# Bounds from the two-particle reduced Hamiltonian: one C–C π bond and one C–H σ bond of cycloheptatriene

Cycloheptatriene (C₇H₈, SMILES C1=CC=CC=CC1, with its heavy atoms numbered from the left). Bond lengths in Å: C5–C6 1.34; C5–H12 1.08. We keep 4 electrons in 4 localized RHF/6-31G orbitals, and freeze the other 46. Filled in the mean field: 1 = σ(C5–H12), 2 = π(C5–C6). Empty: 3 = π*(C5–C6), 4 = σ*(C5–H12).

H = Σ h_pq E_pq + ½ Σ (pq|rs) (E_pq E_rs − δ_qr E_ps), where E_pq = a†_p↑ a_q↑ + a†_p↓ a_q↓. It is defined by these rounded integrals, in units of 10 millihartree, with h_pq = h_qp and (pq|rs) = (qp|rs) = (rs|pq). Any others are zero.
h11 = −208, h22 = −154, h33 = −123, h44 = −118, h12 = 1, h14 = −14, h23 = −20
(11|11) = 69, (11|22) = 37, (11|33) = 39, (11|44) = 64, (22|22) = 44, (22|33) = 45, (22|44) = 37, (33|33) = 49, (33|44) = 39, (44|44) = 65
(12|12) = 2, (13|13) = 2, (14|14) = 16, (23|23) = 13, (24|24) = 1, (34|34) = 2
(11|23) = 11, (22|14) = 8, (22|23) = 1, (33|14) = 9, (33|23) = −1, (44|23) = 11
(12|13) = 2, (12|24) = 1, (12|34) = 2, (13|24) = 1, (13|34) = 2, (14|23) = 4, (24|34) = 1

Proved bounds are rounded outwards, and the gaps between them come from the printed numbers. Means, estimates and other approximate numbers below are rounded one at a time, so a list of them can miss its exact total in the last digit, and one that shows as zero may just be small. The bounds and gains that are used to compare choices come from unrounded coefficients, so a proof with rounded ones can differ from them. Choices that are combined are tuned again together, so their gains do not simply add.

The aim is to bound the lowest energy E of 4 electrons from below, with a proof that diagonalizes only a two-particle matrix.

## A trial state

H is small enough to diagonalize numerically, so we use the ground state and its energy to choose a short trial state, allowing up to nine configurations and 36 determinants in all. For an upper bound, mix these configurations, where |2200⟩ means a†_1↑ a†_1↓ a†_2↑ a†_2↓ acting on the vacuum, and so on:
φ1 = |2200⟩
φ2 = |2020⟩
φ3 = |0202⟩
φ4 = |↑↑↓↓⟩ − 2|↑↓↑↓⟩ + |↑↓↓↑⟩ + |↓↑↑↓⟩ − 2|↓↑↓↑⟩ + |↓↓↑↑⟩
The determinant |2200⟩ has the energy −2·208 − 2·154 + 69 + 44 + 4·37 − 2·2 = −467. By the Slater–Condon rules, the lower triangle of ⟨φi|H + 467|φj⟩ is
φ1: 0
φ2: 13, 75
φ3: 16, 0, 178
φ4: 24, 12, 12, 1662
Take ψ = 100 φ1 − 16 φ2 − 9 φ3 − φ4. Then ⟨ψ|H + 467|ψ⟩ = −39320 and ⟨ψ|ψ⟩ = 10349, so E ≤ −467 − 39320/10349 ≤ −470.79.

## Putting every pair in the lowest pair state

Each of N particles belongs to N − 1 pairs, so H is the sum over all pairs of M/(N − 1), where M = h(1) + h(2) + (N − 1) v(1, 2) is Coleman's reduced Hamiltonian for two particles, and v is the repulsion. If M's lowest eigenvalue is m, then M − m is a sum of projectors on pair states, each of which contributes the square of an operator that removes a pair. There are N(N − 1)/2 pairs, so E ≥ N m/2.

Write s12 for the singlet pair state of orbitals 1 and 2, t12 for their triplets, and so on. The diagonal of M is 2 h_pp + (N − 1)(pp|pp) for s_pp, and h_pp + h_qq + (N − 1)((pp|qq) ± (pq|pq)) for s_pq and t_pq. All eigenvalues below include the off-diagonal elements too, and were bounded in exact arithmetic.

With N = 4 electrons, the diagonal is
s11 −209, s12 −245, s13 −208, s14 −86, s22 −176, s23 −103, s24 −158, s33 −99, s34 −118, s44 −41
t12 −257, t13 −220, t14 −182, t23 −181, t24 −164, t34 −130
Its lowest singlet and triplet eigenvalues are at least −253.68 and −259.04, so E ≥ −2·259.04 = −518.08.

The same can be done with the 4 holes. The completely filled state has the energy −7. Holes repel each other as electrons do, and their one-particle matrix is minus the Fock matrix of that state, h′_pq = −h_pq − Σ_r (2 (pq|rr) − (pr|rq)):
h′11 = −121, h′22 = −112, h′33 = −155, h′44 = −208, h′12 = −1, h′14 = −17, h′23 = −21

With N = 4 holes, the diagonal is
s11 −35, s12 −116, s13 −153, s14 −89, s22 −92, s23 −93, s24 −206, s33 −163, s34 −240, s44 −221
t12 −128, t13 −165, t14 −185, t23 −171, t24 −212, t34 −252
Its lowest singlet and triplet eigenvalues are at least −247.26 and −254.5, so E ≥ −7 − 2·254.5 = −516.

Holes do better, so go on with holes. The bound is still about 45.2 below the upper bound.

## Limits on how the pairs can be distributed

From now on let s12 and t12 also stand for the mean numbers of hole pairs in those states, and n1 for the mean number of holes in orbital 1. Counting pairs gives 3 n1 = 2 s11 + Σ_q (s1q + t1q), over q ≠ 1. The bound lets all 6 pairs sit in one state, which fermions can't do. None of these quantities can be negative:
- 3 − Σ s, summed over all singlet states, which is half the excess of the total spin squared over its least value.
- 1 − n_p + s_pp, 2 − n_p − n_q + 2 s_pq and 6 − 3 n_p − 3 n_q + 2 t_pq, from squaring the operators that add a pair of holes (the D condition).
- n_p − 2 s_pp, n_p + s_pq − t_pq and 3 n_p − 3 s_pq − t_pq, from squaring the operators that flip a spin in p, or move a particle from p to q without or with a spin matrix (the G condition).
Subtracting any positive multiples of them from H only lowers it, and changes only the diagonal of M and a constant. Subtracting x s_pq or x t_pq lowers that element by 3x, and subtracting x n_p lowers each element by x for each of its particles in p.

Optimizing all 45 quantities together shows that they could raise the bound to about −487.18 (computed, not proved), and we look for a short proof that comes close to that. We add a few quantities at a time, and stop when the rest would close little of the gap to the upper bound.

## Round 1

The bound so far would be reached by about these numbers of pairs, after sharing out any under 0.1 among the rest:
t24 = 0.24, t34 = 5.76
They imply n ≈ (0.00, 0.08, 1.92, 2.00), against (0.02, 0.05, 1.95, 1.98) in ψ. By itself a quantity can help only if it is negative for these numbers, and it can be used most heavily if it is nearly zero in ψ. Each table has a selection of the quantities not yet subtracted. Of those that are clearly negative, it has up to seven that are most negative compared with their effect on M, and any with Σ s. Of those that are clearly positive, it has the one that is smallest in ψ. The last column is what each quantity would add alone, with the best multiples (computed, not proved).

| quantity | for these numbers | in ψ | gain |
| --- | --- | --- | --- |
| 3 − Σ s | 3.00 | 0.00 | 0.0 |
| 1 − n3 + s33 | −0.92 | 0.02 | 17.2 |
| 1 − n4 + s44 | −1.00 | 0.01 | 9.8 |
| 2 − n2 − n4 + 2 s24 | −0.08 | 0.02 | 0.4 |
| n2 + s24 − t24 | −0.16 | 0.00 | 0.8 |
| 2 − n3 − n4 + 2 s34 | −1.92 | 0.00 | 2.5 |
| n3 + s34 − t34 | −3.84 | 0.02 | 5.0 |
| n4 + s34 − t34 | −3.76 | 0.05 | 4.8 |

Optimizing these together, and leaving out those that add little, leads us to subtract
3.7(3 − Σ s) + 26.3(1 − n3 + s33) + 3.5(n3 + s34 − t34)

This leaves the constant 37.4 to pay, and the diagonal of M becomes
s11 −23.9, s12 −104.9, s13 −119.1, s14 −77.9, s22 −80.9, s23 −59.1, s24 −194.9, s33 −185.2, s34 −216.6, s44 −209.9
t12 −128, t13 −142.2, t14 −185, t23 −148.2, t24 −212, t34 −218.7
Its lowest singlet and triplet eigenvalues are at least −225.29 and −225.25, so E ≥ −7 − 2·225.29 − 37.4 = −494.98.

## Round 2

The bound so far would be reached by about these numbers of pairs, after sharing out any under 0.1 among the rest:
s24 = 0.2, s34 = 1.03, s44 = 1.66, t24 = 0.94, t34 = 2.17
They imply n ≈ (0.00, 0.38, 1.07, 2.55).

| quantity | for these numbers | in ψ | gain |
| --- | --- | --- | --- |
| n4 − 2 s44 | −0.77 | 0.00 | 1.1 |
| 2 − n1 − n4 + 2 s14 | −0.55 | 0.00 | 3.2 |
| 6 − 3 n1 − 3 n4 + 2 t14 | −1.66 | 0.00 | 4.4 |
| 6 − 3 n2 − 3 n3 + 2 t23 | 1.66 | 0.00 | 0.0 |
| 2 − n2 − n4 + 2 s24 | −0.53 | 0.02 | 0.4 |
| 6 − 3 n2 − 3 n4 + 2 t24 | −0.92 | 0.05 | 1.5 |
| n2 + s24 − t24 | −0.36 | 0.00 | 0.5 |
| 3 n3 − 3 s34 − t34 | −2.06 | 0.05 | 7.1 |

Optimizing these together with the ones subtracted earlier, and leaving out those that add little, leads us to subtract, in all,
7.5(n3 + s34 − t34) + 6.4(3 n3 − 3 s34 − t34)

This leaves the constant 0 to pay, and the diagonal of M becomes
s11 −35, s12 −116, s13 −179.7, s14 −89, s22 −92, s23 −119.7, s24 −206, s33 −216.4, s34 −231.6, s44 −221
t12 −128, t13 −191.7, t14 −185, t23 −197.7, t24 −212, t34 −237
Its lowest singlet and triplet eigenvalues are at least −240.45 and −240.45, so E ≥ −7 − 2·240.45 = −487.9.

## Where the slack is

As we saw, all the quantities together give about −487.18. They only change the diagonal of M. The full D, Q and G conditions, whose squares also mix different orbitals, would give about −471.10 with the same limit on the spin (both computed, not proved).

The lower bound is at most 17.11 below the upper bound. Evaluating each nonnegative part in ψ shows where that slack lies.

| part | slack |
| --- | --- |
| 7.5(n3 + s34 − t34) | 0.13 |
| 6.4(3 n3 − 3 s34 − t34) | 0.30 |
| the pairs above the lowest eigenvalue of M | 16.67 |
| rounding of the total and of the rows above | 0.01 |

## Result

So −487.90 ≤ E ≤ −470.79 is proved for this Hamiltonian. The window is 17.11 wide (about 171 millihartree). Diagonalizing in floating point gives E ≈ −470.95, which isn't part of the proof.

# The same method for one C–C π bond and one C–H σ bond of cycloheptatriene with its C5–H12 bond stretched to 1.40 Å

Cycloheptatriene (C₇H₈, SMILES C1=CC=CC=CC1, with its heavy atoms numbered from the left), with its C5–H12 bond stretched from 1.08 to 1.40 Å. Bond lengths in Å: C5–C6 1.34. We keep 4 electrons in 4 localized RHF/6-31G orbitals, and freeze the other 46. Filled in the mean field: 1 = σ(C5–H12), 2 = π(C5–C6). Empty: 3 = π*(C5–C6), 4 = σ*(C5–H12).

H = Σ h_pq E_pq + ½ Σ (pq|rs) (E_pq E_rs − δ_qr E_ps), where E_pq = a†_p↑ a_q↑ + a†_p↓ a_q↓. It is defined by these rounded integrals, in units of 10 millihartree, with h_pq = h_qp and (pq|rs) = (qp|rs) = (rs|pq). Any others are zero.
h11 = −180, h22 = −149, h33 = −117, h44 = −127, h12 = 1, h14 = −16, h23 = −17
(11|11) = 58, (11|22) = 34, (11|33) = 35, (11|44) = 57, (22|22) = 44, (22|33) = 45, (22|44) = 35, (33|33) = 49, (33|44) = 37, (44|44) = 60
(12|12) = 2, (13|13) = 2, (14|14) = 16, (23|23) = 13, (24|24) = 1, (34|34) = 2
(11|23) = 9, (22|14) = 8, (22|23) = 1, (33|14) = 10, (44|14) = 1, (44|23) = 10
(12|13) = 2, (12|24) = 1, (12|34) = 1, (13|24) = 1, (13|34) = 2, (14|23) = 4, (24|34) = 1

The aim is to bound the lowest energy E of 4 electrons from below, with a proof that diagonalizes only a two-particle matrix.

## A trial state

H is small enough to diagonalize numerically, so we use the ground state and its energy to choose a short trial state, allowing up to nine configurations and 36 determinants in all. For an upper bound, mix these configurations, where |2200⟩ means a†_1↑ a†_1↓ a†_2↑ a†_2↓ acting on the vacuum, and so on:
φ1 = |2200⟩
φ2 = |2020⟩
φ3 = |0202⟩
φ4 = |↑↑↓↓⟩ − 2|↑↓↑↓⟩ + |↑↓↓↑⟩ + |↓↑↑↓⟩ − 2|↓↑↓↑⟩ + |↓↓↑↑⟩
The determinant |2200⟩ has the energy −2·180 − 2·149 + 58 + 44 + 4·34 − 2·2 = −424. By the Slater–Condon rules, the lower triangle of ⟨φi|H + 424|φj⟩ is
φ1: 0
φ2: 13, 73
φ3: 16, 0, 114
φ4: 24, 18, 18, 1290
Take ψ = 100 φ1 − 16 φ2 − 13 φ3 − φ4. Then ⟨ψ|H + 424|ψ⟩ = −47712 and ⟨ψ|ψ⟩ = 10437, so E ≤ −424 − 47712/10437 ≤ −428.57.

## Putting every pair in the lowest pair state

All eigenvalues below include the off-diagonal elements too, and were bounded in exact arithmetic.

With N = 4 electrons, the diagonal is
s11 −186, s12 −221, s13 −186, s14 −88, s22 −166, s23 −92, s24 −168, s33 −87, s34 −127, s44 −74
t12 −233, t13 −198, t14 −184, t23 −170, t24 −174, t34 −139
Its lowest singlet and triplet eigenvalues are at least −228.17 and −234.34, so E ≥ −2·234.34 = −468.68.

The same can be done with the 4 holes. The completely filled state has the energy −35. Holes repel each other as electrons do, and their one-particle matrix is minus the Fock matrix of that state, h′_pq = −h_pq − Σ_r (2 (pq|rr) − (pr|rq)):
h′11 = −110, h′22 = −107, h′33 = −149, h′44 = −172, h′12 = −1, h′14 = −18, h′23 = −19

With N = 4 holes, the diagonal is
s11 −46, s12 −109, s13 −148, s14 −63, s22 −82, s23 −82, s24 −171, s33 −151, s34 −204, s44 −164
t12 −121, t13 −160, t14 −159, t23 −160, t24 −177, t34 −216
Its lowest singlet and triplet eigenvalues are at least −212.49 and −218.58, so E ≥ −35 − 2·218.58 = −472.16.

Electrons do better, so go on with electrons. The bound is still about 40.1 below the upper bound.

## Limits on how the pairs can be distributed

From now on let s12 and t12 also stand for the mean numbers of electron pairs in those states, and n1 for the mean number of electrons in orbital 1. Counting pairs gives 3 n1 = 2 s11 + Σ_q (s1q + t1q), over q ≠ 1. None of these quantities can be negative:
- 3 − Σ s, summed over all singlet states, which is half the excess of the total spin squared over its least value.
- 1 − n_p + s_pp, 2 − n_p − n_q + 2 s_pq and 6 − 3 n_p − 3 n_q + 2 t_pq, from squaring the operators that add a pair of electrons (the Q condition).
- n_p − 2 s_pp, n_p + s_pq − t_pq and 3 n_p − 3 s_pq − t_pq, from squaring the operators that flip a spin in p, or move a particle from p to q without or with a spin matrix (the G condition).
Subtracting x s_pq or x t_pq lowers that element by 3x, and subtracting x n_p lowers each element by x for each of its particles in p.

Optimizing all 45 quantities together shows that they could raise the bound to about −441.92 (computed, not proved), and we look for a short proof that comes close to that.

## Round 1

The bound so far would be reached by about these numbers of pairs, after sharing out any under 0.1 among the rest:
t12 = 6
They imply n ≈ (2.00, 2.00, 0.00, 0.00), against (1.97, 1.95, 0.05, 0.03) in ψ. The last column is what each quantity would add alone, with the best multiples (computed, not proved).

| quantity | for these numbers | in ψ | gain |
| --- | --- | --- | --- |
| 3 − Σ s | 3.00 | 0.00 | 0.0 |
| 1 − n1 + s11 | −1.00 | 0.02 | 14.2 |
| 1 − n2 + s22 | −1.00 | 0.02 | 23.7 |
| 2 − n1 − n2 + 2 s12 | −2.00 | 0.00 | 2.2 |
| n1 + s12 − t12 | −4.00 | 0.05 | 4.3 |
| n2 + s12 − t12 | −4.00 | 0.03 | 4.3 |

Optimizing these together, and leaving out those that add little, leads us to subtract
24.1(1 − n2 + s22) + 0.4(n2 + s12 − t12)

This leaves the constant 24.1 to pay, and the diagonal of M becomes
s11 −186, s12 −198.5, s13 −186, s14 −88, s22 −190.9, s23 −68.3, s24 −144.3, s33 −87, s34 −127, s44 −74
t12 −208.1, t13 −198, t14 −184, t23 −146.3, t24 −150.3, t34 −139
Its lowest singlet and triplet eigenvalues are at least −210.08 and −210.09, so E ≥ −2·210.09 − 24.1 = −444.28.

## Round 2

The bound so far would be reached by about these numbers of pairs, after sharing out any under 0.1 among the rest:
s11 = 1.29, s12 = 1.01, s13 = 0.41, s22 = 0.49, s44 = 0.13, t12 = 2.52, t13 = 0.15
They imply n ≈ (2.22, 1.50, 0.19, 0.09).

| quantity | for these numbers | in ψ | gain |
| --- | --- | --- | --- |
| 3 − Σ s | −0.33 | 0.00 | 0.2 |
| n1 − 2 s11 | −0.36 | 0.00 | 0.0 |
| 3 n2 − 3 s12 − t12 | −1.04 | 0.10 | 0.4 |
| 6 − 3 n1 − 3 n3 + 2 t13 | −0.93 | 0.10 | 0.3 |
| n3 + s13 − t13 | 0.45 | 0.00 | 0.0 |
| 3 n3 − 3 s13 − t13 | −0.82 | 0.00 | 0.8 |
| 2 − n1 − n4 + 2 s14 | −0.31 | 0.00 | 0.2 |
| 6 − 3 n1 − 3 n4 + 2 t14 | −0.93 | 0.00 | 0.2 |

Optimizing these together with the ones subtracted earlier, and leaving out those that add little, leads us to subtract, in all,
22.2(1 − n2 + s22) + 1.1(n2 + s12 − t12) + 0.2(3 n2 − 3 s12 − t12) + 1.7(3 n3 − 3 s13 − t13)

This leaves the constant 22.2 to pay, and the diagonal of M becomes
s11 −186, s12 −202, s13 −175.8, s14 −88, s22 −191.6, s23 −76.6, s24 −147.5, s33 −97.2, s34 −132.1, s44 −74
t12 −208.6, t13 −198, t14 −184, t23 −154.6, t24 −153.5, t34 −144.1
Its lowest singlet and triplet eigenvalues are at least −210.64 and −210.61, so E ≥ −2·210.64 − 22.2 = −443.48.

## Where the slack is

As we saw, all the quantities together give about −441.92. They only change the diagonal of M. The full D, Q and G conditions, whose squares also mix different orbitals, would give about −428.94 with the same limit on the spin (both computed, not proved).

The lower bound is at most 14.91 below the upper bound.

| part | slack |
| --- | --- |
| 22.2(1 − n2 + s22) | 0.54 |
| 1.1(n2 + s12 − t12) | 0.04 |
| 0.2(3 n2 − 3 s12 − t12) | 0.02 |
| 1.7(3 n3 − 3 s13 − t13) | 0.00 |
| the pairs above the lowest eigenvalue of M | 14.30 |
| rounding of the total and of the rows above | 0.01 |

## Result

So −443.48 ≤ E ≤ −428.57 is proved for this Hamiltonian. The window is 14.91 wide (about 149 millihartree). Diagonalizing in floating point gives E ≈ −428.76, which isn't part of the proof.

# The same method for one C–C π bond and one C–H σ bond of cycloheptatriene with its C5–H12 bond stretched to 2.35 Å

Cycloheptatriene (C₇H₈, SMILES C1=CC=CC=CC1, with its heavy atoms numbered from the left), with its C5–H12 bond stretched from 1.08 to 2.35 Å. Bond lengths in Å: C5–C6 1.34. We keep 4 electrons in 4 localized RHF/6-31G orbitals, and freeze the other 46. Filled in the mean field: 1 = σ(C5–H12), 2 = π(C5–C6). Empty: 3 = π*(C5–C6), 4 = σ*(C5–H12).

H = Σ h_pq E_pq + ½ Σ (pq|rs) (E_pq E_rs − δ_qr E_ps), where E_pq = a†_p↑ a_q↑ + a†_p↓ a_q↓. It is defined by these rounded integrals, in units of 10 millihartree, with h_pq = h_qp and (pq|rs) = (qp|rs) = (rs|pq). Any others are zero.
h11 = −131, h22 = −138, h33 = −106, h44 = −122, h12 = 2, h13 = 1, h14 = −18, h23 = −12, h34 = 1
(11|11) = 42, (11|22) = 27, (11|33) = 28, (11|44) = 43, (22|22) = 44, (22|33) = 45, (22|44) = 33, (33|33) = 49, (33|44) = 34, (44|44) = 49
(12|12) = 1, (13|13) = 1, (14|14) = 16, (23|23) = 13, (24|24) = 1, (34|34) = 1
(11|12) = −1, (11|14) = −2, (11|23) = 6, (11|34) = −1, (22|13) = −1, (22|14) = 10, (22|23) = 1, (33|13) = −1, (33|14) = 11, (33|23) = −1, (44|12) = −1, (44|14) = 3, (44|23) = 8
(12|13) = 1, (12|24) = 1, (12|34) = 1, (13|24) = 1, (13|34) = 1, (14|23) = 4, (24|34) = 1

The aim is to bound the lowest energy E of 4 electrons from below, with a proof that diagonalizes only a two-particle matrix.

## A trial state

H is small enough to diagonalize numerically, so we use the ground state and its energy to choose a short trial state, allowing up to nine configurations and 36 determinants in all. For an upper bound, mix these configurations, where |↑20↓⟩ means a†_1↑ a†_2↑ a†_2↓ a†_4↓ acting on the vacuum, and so on:
φ1 = |2200⟩
φ2 = |0202⟩
φ3 = |2020⟩
φ4 = |0022⟩
φ5 = |↑↓↑↓⟩ − |↑↓↓↑⟩ − |↓↑↑↓⟩ + |↓↑↓↑⟩
φ6 = |↑20↓⟩ − |↓20↑⟩
The determinant |2200⟩ has the energy −2·131 − 2·138 + 42 + 44 + 4·27 − 2·1 = −346. By the Slater–Condon rules, the lower triangle of ⟨φi|H + 346|φj⟩ is
φ1: 0
φ2: 16, 49
φ3: 13, 0, 73
φ4: 0, 13, 16, 122
φ5: −10, −4, −4, −10, 182
φ6: −2, 8, 0, 0, −4, 76
Take ψ = 20 φ1 − 6 φ2 − 3 φ3 + φ4 + φ5 + φ6. Then ⟨ψ|H + 346|ψ⟩ = −3383 and ⟨ψ|ψ⟩ = 452, so E ≤ −346 − 3383/452 ≤ −353.48.

## Putting every pair in the lowest pair state

All eigenvalues below include the off-diagonal elements too, and were bounded in exact arithmetic.

With N = 4 electrons, the diagonal is
s11 −136, s12 −185, s13 −150, s14 −76, s22 −144, s23 −70, s24 −158, s33 −65, s34 −123, s44 −97
t12 −191, t13 −156, t14 −172, t23 −148, t24 −164, t34 −129
Its lowest singlet and triplet eigenvalues are at least −192.95 and −194.43, so E ≥ −2·194.43 = −388.86.

The same can be done with the 4 holes. The completely filled state has the energy −36. Holes repel each other as electrons do, and their one-particle matrix is minus the Fock matrix of that state, h′_pq = −h_pq − Σ_r (2 (pq|rr) − (pr|rq)):
h′11 = −89, h′22 = −101, h′33 = −142, h′44 = −129, h′12 = 1, h′13 = 2, h′14 = −23, h′23 = −14, h′34 = 1

With N = 4 holes, the diagonal is
s11 −52, s12 −106, s13 −144, s14 −41, s22 −70, s23 −69, s24 −128, s33 −137, s34 −166, s44 −111
t12 −112, t13 −150, t14 −137, t23 −147, t24 −134, t34 −172
Its lowest singlet and triplet eigenvalues are at least −174.72 and −175.62, so E ≥ −36 − 2·175.62 = −387.24.

Holes do better, so go on with holes. The bound is still about 33.8 below the upper bound.

## Limits on how the pairs can be distributed

From now on let s12 and t12 also stand for the mean numbers of hole pairs in those states, and n1 for the mean number of holes in orbital 1. Counting pairs gives 3 n1 = 2 s11 + Σ_q (s1q + t1q), over q ≠ 1. None of these quantities can be negative:
- 3 − Σ s, summed over all singlet states, which is half the excess of the total spin squared over its least value.
- 1 − n_p + s_pp, 2 − n_p − n_q + 2 s_pq and 6 − 3 n_p − 3 n_q + 2 t_pq, from squaring the operators that add a pair of holes (the D condition).
- n_p − 2 s_pp, n_p + s_pq − t_pq and 3 n_p − 3 s_pq − t_pq, from squaring the operators that flip a spin in p, or move a particle from p to q without or with a spin matrix (the G condition).
Subtracting x s_pq or x t_pq lowers that element by 3x, and subtracting x n_p lowers each element by x for each of its particles in p.

Optimizing all 45 quantities together shows that they could raise the bound to about −369.65 (computed, not proved), and we look for a short proof that comes close to that.

## Round 1

The bound so far would be reached by about these numbers of pairs, after sharing out any under 0.1 among the rest:
t13 = 0.29, t34 = 5.71
They imply n ≈ (0.10, 0.00, 2.00, 1.90), against (0.18, 0.05, 1.95, 1.82) in ψ. The last column is what each quantity would add alone, with the best multiples (computed, not proved).

| quantity | for these numbers | in ψ | gain |
| --- | --- | --- | --- |
| 3 − Σ s | 3.00 | 0.00 | 0.0 |
| 1 − n3 + s33 | −1.00 | 0.02 | 8.0 |
| 1 − n4 + s44 | −0.90 | 0.08 | 10.8 |
| 2 − n1 − n3 + 2 s13 | −0.10 | 0.04 | 0.1 |
| n1 + s13 − t13 | −0.19 | 0.01 | 0.2 |
| 2 − n3 − n4 + 2 s34 | −1.90 | 0.02 | 0.3 |
| n3 + s34 − t34 | −3.71 | 0.18 | 0.6 |
| n4 + s34 − t34 | −3.81 | 0.06 | 0.6 |

Optimizing these together, and leaving out those that add little, leads us to subtract
0.4(3 − Σ s) + 19.3(1 − n4 + s44)

This leaves the constant 20.5 to pay, and the diagonal of M becomes
s11 −50.8, s12 −104.8, s13 −142.8, s14 −20.5, s22 −68.8, s23 −67.8, s24 −107.5, s33 −135.8, s34 −145.5, s44 −129.1
t12 −112, t13 −150, t14 −117.7, t23 −147, t24 −114.7, t34 −152.7
Its lowest singlet and triplet eigenvalues are at least −159.42 and −159.42, so E ≥ −36 − 2·159.42 − 20.5 = −375.34.

## Round 2

The bound so far would be reached by about these numbers of pairs, after sharing out any under 0.1 among the rest:
s13 = 0.83, s22 = 0.13, s33 = 0.79, s34 = 1.24, t13 = 1.15, t34 = 1.86
They imply n ≈ (0.66, 0.09, 2.22, 1.03).

| quantity | for these numbers | in ψ | gain |
| --- | --- | --- | --- |
| n2 − 2 s22 | −0.17 | 0.01 | 0.2 |
| 1 − n3 + s33 | −0.43 | 0.02 | 0.3 |
| n3 − 2 s33 | 0.64 | 0.01 | 0.0 |
| 6 − 3 n1 − 3 n3 + 2 t13 | −0.34 | 0.13 | 0.1 |
| 3 n1 − 3 s13 − t13 | −1.66 | 0.03 | 1.1 |
| 2 − n2 − n3 + 2 s23 | −0.31 | 0.00 | 0.3 |
| 6 − 3 n2 − 3 n3 + 2 t23 | −0.92 | 0.01 | 0.3 |
| 3 n4 − 3 s34 − t34 | −2.48 | 0.12 | 1.3 |

Optimizing these together with the ones subtracted earlier, and leaving out those that add little, leads us to subtract, in all,
5.4(n2 − 2 s22) + 13.8(1 − n3 + s33) + 6.3(1 − n4 + s44) + 4(6 − 3 n2 − 3 n3 + 2 t23) + 0.2(3 n4 − 3 s34 − t34)

This leaves the constant 44.1 to pay, and the diagonal of M becomes
s11 −52, s12 −99.4, s13 −118.2, s14 −35.3, s22 −24.4, s23 −36.6, s24 −115.7, s33 −126.8, s34 −132.7, s44 −118.5
t12 −105.4, t13 −124.2, t14 −131.3, t23 −138.6, t24 −121.7, t34 −139.9
Its lowest singlet and triplet eigenvalues are at least −144.96 and −144.96, so E ≥ −36 − 2·144.96 − 44.1 = −370.02.

## Where the slack is

As we saw, all the quantities together give about −369.65. They only change the diagonal of M. The full D, Q and G conditions, whose squares also mix different orbitals, would give about −353.86 with the same limit on the spin (both computed, not proved).

The lower bound is at most 16.54 below the upper bound.

| part | slack |
| --- | --- |
| 5.4(n2 − 2 s22) | 0.05 |
| 13.8(1 − n3 + s33) | 0.31 |
| 6.3(1 − n4 + s44) | 0.52 |
| 4(6 − 3 n2 − 3 n3 + 2 t23) | 0.05 |
| 0.2(3 n4 − 3 s34 − t34) | 0.02 |
| the pairs above the lowest eigenvalue of M | 15.59 |

## Result

So −370.02 ≤ E ≤ −353.48 is proved for this Hamiltonian. The window is 16.54 wide (about 165 millihartree). Diagonalizing in floating point gives E ≈ −353.62, which isn't part of the proof.